Handy–Bessis bounds for the well x⁶ + x⁴ − x

A particle on the whole line has H = ½p² + V, with V = x⁶ + x⁴ − x and ħ = m = 1. Bound the lowest level, E₀.

Bounds, including derived ones, are rounded outwards (lower ones down, upper ones up). Widths come from the printed numbers.

The lowest state has no node, so μₜ = ∫xᵗψ dx are the moments of a positive measure. For a test function h, (H − E)h = R with
  R = −0.5h″ + (x⁶ + x⁴ − x − E)h.
At E = E₀, ∫Rψ dx = 0. Taking h = xᵗ gives
  μₜ₊₆ + μₜ₊₄ − μₜ₊₁ − Eμₜ − 0.5t(t − 1)μₜ₋₂ = 0
With μ₀ = 1, in terms of E, μ₁, μ₂, μ₃, μ₄ and μ₅,
  μ₆ = E + μ₁ − μ₄
  μ₇ = Eμ₁ + μ₂ − μ₅
  μ₈ = 1 − E − μ₁ + Eμ₂ + μ₃ + μ₄
  μ₉ = 3μ₁ − Eμ₁ − μ₂ + Eμ₃ + μ₄ + μ₅

Their Hankel matrix must be positive. For instance,
  μ₄μ₆ − μ₅² = Eμ₄ + μ₁μ₄ − μ₄² − μ₅² ≥ 0
  μ₆μ₈ − μ₇² = E − E² + μ₁ − 2Eμ₁ + E²μ₂ + Eμ₃ − μ₄ + 2Eμ₄ − μ₁² − E²μ₁² − Eμ₁μ₂ + μ₁μ₃ + 2μ₁μ₄ + 2Eμ₁μ₅ − μ₂² − Eμ₂μ₄ + 2μ₂μ₅ − μ₃μ₄ − μ₄² − μ₅² ≥ 0
Where that fails, some h has R > 0, which the integral above forbids at E₀. At E = 0.1,
  h = x⁴ − x³ − 4x² + x + 7
  h″ = 12x² − 6x − 8
  R = x¹⁰ − x⁹ − 3x⁸ + 3x⁶ + 7.9x⁴ + 4.1x³ − 6.6x² − 4.1x + 3.3
R is positive, with minimum 0.46 at x ≈ 0.602. As h > 0 too, the local energy E + R/h exceeds E, and E₀ > 0.1 (Barta).
At E = 1.1,
  h = x⁶ − x⁵ − 8x⁴ + 5x³ + 25x² − 6x − 25
  h″ = 30x⁴ − 20x³ − 96x² + 30x + 50
  R = x¹² − x¹¹ − 7x¹⁰ + 4x⁹ + 17x⁸ − 2x⁷ − 0.1x⁶ + 3.1x⁵ − 36.2x⁴ − 20.5x³ + 26.5x² + 16.6x + 2.5
R is positive, with minimum 0.15 at x ≈ −0.284. Here h changes sign at x ≈ −1.32 and 1.36. Kept only where h < 0, so that hR < 0, the test function is a trial state of energy below E, so E₀ < 1.1.
The table has the best bounds found as more moments are used, each with an exactly checked h. Diagonalization guides the search for E. The interval's width is relative to the first excitation energy, E₁ − E₀ ≈ 2.33.

moments up to | matrix size | E₀ | width | seconds
x⁶ | 4 | ≥ −0.5 | — | 0.02
x⁸ | 5 | ≥ −0.5 | — | 0.02
x¹⁰ | 6 | ≥ 0.30 | — | 0.02
x¹² | 7 | [0.57, 1.02] | 0.19 | 0.03
x¹⁴ | 8 | [0.59, 0.780] | 0.082 | 0.04
x¹⁶ | 9 | [0.708, 0.778] | 0.030 | 0.05
x²⁰ | 11 | [0.722, 0.7345] | 0.0054 | 0.07
x²⁴ | 13 | [0.73111, 0.7325] | 6.0×10⁻⁴ | 0.1
x²⁸ | 15 | [0.73153, 0.73172] | 8.2×10⁻⁵ | 0.2
x³² | 17 | [0.731576, 0.731602] | 1.1×10⁻⁵ | 0.3
x⁴⁰ | 21 | [0.73159593, 0.73159630] | 1.6×10⁻⁷ | 0.5

Any positive factor may multiply both the measure and the test function, which changes the recursion. With moments up to x¹⁴, and factors scaled to the diagonalized state's size:

factor | E₀ | width
exp(−0.4x²) | [0.67, 0.777] | 0.046
exp(−x²) | [0.716, 0.80] | 0.036
exp(−3x²) | [0.718, 0.84] | 0.052
exp(−0.3x⁴) | [0.715, 0.776] | 0.026
exp(−x⁴) | ≤ 0.79 | —
exp(−2x⁴) | ≤ 0.91 | —

With the factor exp(−0.3x⁴),
  R = −0.5h″ + 1.2x³h′ + (0.28x⁶ + x⁴ + 1.8x² − x − E)h
  0.28μₜ₊₆ + μₜ₊₄ + 0.6(2t + 3)μₜ₊₂ − μₜ₊₁ − Eμₜ − 0.5t(t − 1)μₜ₋₂ = 0
At E = 0.71,
  h = x⁸ − 2x⁷ − 5x⁶ + 10x⁵ + 16x⁴ − 23.4x³ − 39.3x² + 25.6x + 54.96
  h′ = 8x⁷ − 14x⁶ − 30x⁵ + 50x⁴ + 64x³ − 70.2x² − 78.6x + 25.6
  h″ = 56x⁶ − 84x⁵ − 150x⁴ + 200x³ + 192x² − 140.4x − 78.6
  R = 0.28x¹⁴ − 0.56x¹³ − 0.4x¹² + 0.8x¹¹ + 10.88x¹⁰ − 17.952x⁹ − 38.714x⁸ + 68.188x⁷ + 47.2388x⁶ − 81.86x⁵ − 23.06x⁴ + 32.714x³ + 5.231x² − 2.936x + 0.2784
R is positive, with minimum 0.047 at x ≈ 0.138. Also h > 0, so E₀ > 0.71.
At E = 0.8,
  h = x⁸ + 100x⁶ − 170x⁵ − 400x⁴ + 550x³ + 1020x² − 700x − 1320
  h′ = 8x⁷ + 600x⁵ − 850x⁴ − 1600x³ + 1650x² + 2040x − 700
  h″ = 56x⁶ + 3000x⁴ − 3400x³ − 4800x² + 3300x + 2040
  R = 0.28x¹⁴ + 29x¹² − 47.6x¹¹ − 0.6x¹⁰ − 17x⁹ + 784.8x⁸ − 1072x⁷ − 1927.6x⁶ + 2806x⁵ + 1234x⁴ − 1860x³ − 92x² + 230x + 36
R is positive, with minimum 2.0 at x ≈ −0.214. Here h changes sign at x ≈ −1.25 and 1.78, so E₀ < 0.8.

moments up to | E₀ with this factor | width | seconds
x⁶ | ≥ −0.2 | — | 0.02
x⁸ | [−0.2, 2.1] | 0.99 | 0.03
x¹⁰ | [0.57, 1.6] | 0.44 | 0.05
x¹² | [0.59, 0.80] | 0.090 | 0.05
x¹⁴ | [0.715, 0.776] | 0.026 | 0.07
x¹⁶ | [0.719, 0.7363] | 0.0074 | 0.08
x²⁰ | [0.7306, 0.73195] | 5.8×10⁻⁴ | 0.1
x²⁴ | [0.73152, 0.731622] | 4.4×10⁻⁵ | 0.2
x²⁸ | [0.7315912, 0.7315980] | 2.9×10⁻⁶ | 0.2
x³² | [0.73159572, 0.73159620] | 2.1×10⁻⁷ | 0.3

Together, these bounds put E₀ in [0.73159593, 0.73159620].

Perturbation theory about the oscillator 2x², whose lowest state is exp(−x²), multiplies that state by 1 + h₁ + h₂ + …, with
  h₁ = (96x + 15x² − 54x⁴ − 16x⁶)/192
  h₂ = (−60480x + 210555x² − 35520x³ + 110025x⁴ − 61056x⁵ + 54300x⁶ − 15360x⁷ + 31620x⁸ + 10944x¹⁰ + 1280x¹²)/368640
Its partial sums, of the terms as rounded, compare with the best bounds on E₀ as follows.

order | energy term | sum | (sum − nearer bound)/(E₁ − E₀)
0 and 1 | 59/64 ≈ 0.922 | 0.922 | 0.082
2 | −4679/8192 ≈ −0.571 | 0.351 | −0.16
3 | ≈ 3.195 | 3.546 | 1.2
4 | ≈ −37.856 | −34.310 | −15

Let E* be the lowest level for V = x⁶ + 0.5x⁴ − x. With test functions exp(−0.3x⁴) h,
  R = −0.5h″ + 1.2x³h′ + (0.28x⁶ + 0.5x⁴ + 1.8x² − x − E)h
  0.28μₜ₊₆ + 0.5μₜ₊₄ + 0.6(2t + 3)μₜ₊₂ − μₜ₊₁ − Eμₜ − 0.5t(t − 1)μₜ₋₂ = 0
  μ₆ = (50E + 50μ₁ − 90μ₂ − 25μ₄)/14
  μ₇ = (50Eμ₁ + 50μ₂ − 150μ₃ − 25μ₅)/14
  μ₈ = (700 − 1250E − 1250μ₁ + 2250μ₂ + 700Eμ₂ + 700μ₃ − 2315μ₄)/196
At E = 0.46,
  h = x⁶ + 100x⁴ − 100x³ − 300x² + 160x + 530
  h′ = 6x⁵ + 400x³ − 300x² − 600x + 160
  h″ = 30x⁴ + 1200x² − 600x − 600
  R = 0.28x¹² + 28.5x¹⁰ − 28x⁹ − 25x⁸ − 6.2x⁷ + 657.94x⁶ − 560x⁵ − 956x⁴ + 826x³ + 332x² − 303.6x + 56.2
R is positive, with minimum 8.7 at x ≈ 0.298. Also h > 0, so E* > 0.46.
At E = 0.74,
  h = x⁶ − 2x⁵ − 4x⁴ + 6.8x³ + 11.6x² − 9.4x − 17.3
  h′ = 6x⁵ − 10x⁴ − 16x³ + 20.4x² + 23.2x − 9.4
  h″ = 30x⁴ − 40x³ − 48x² + 40.8x + 23.2
  R = 0.28x¹² − 0.56x¹¹ − 0.62x¹⁰ + 0.904x⁹ + 10.248x⁸ − 15.832x⁷ − 24.184x⁶ + 37.5x⁵ + 21.23x⁴ − 24.832x³ − 6.324x² + 3.856x + 1.202
R is positive, with minimum 0.091 at x ≈ 0.654. Here h changes sign at x ≈ −1.28 and 1.97, so E* < 0.74.
Moments up to x³² put E* in [0.6486480, 0.64864885], and E* − E₀ in [−0.08294820, −0.08294708].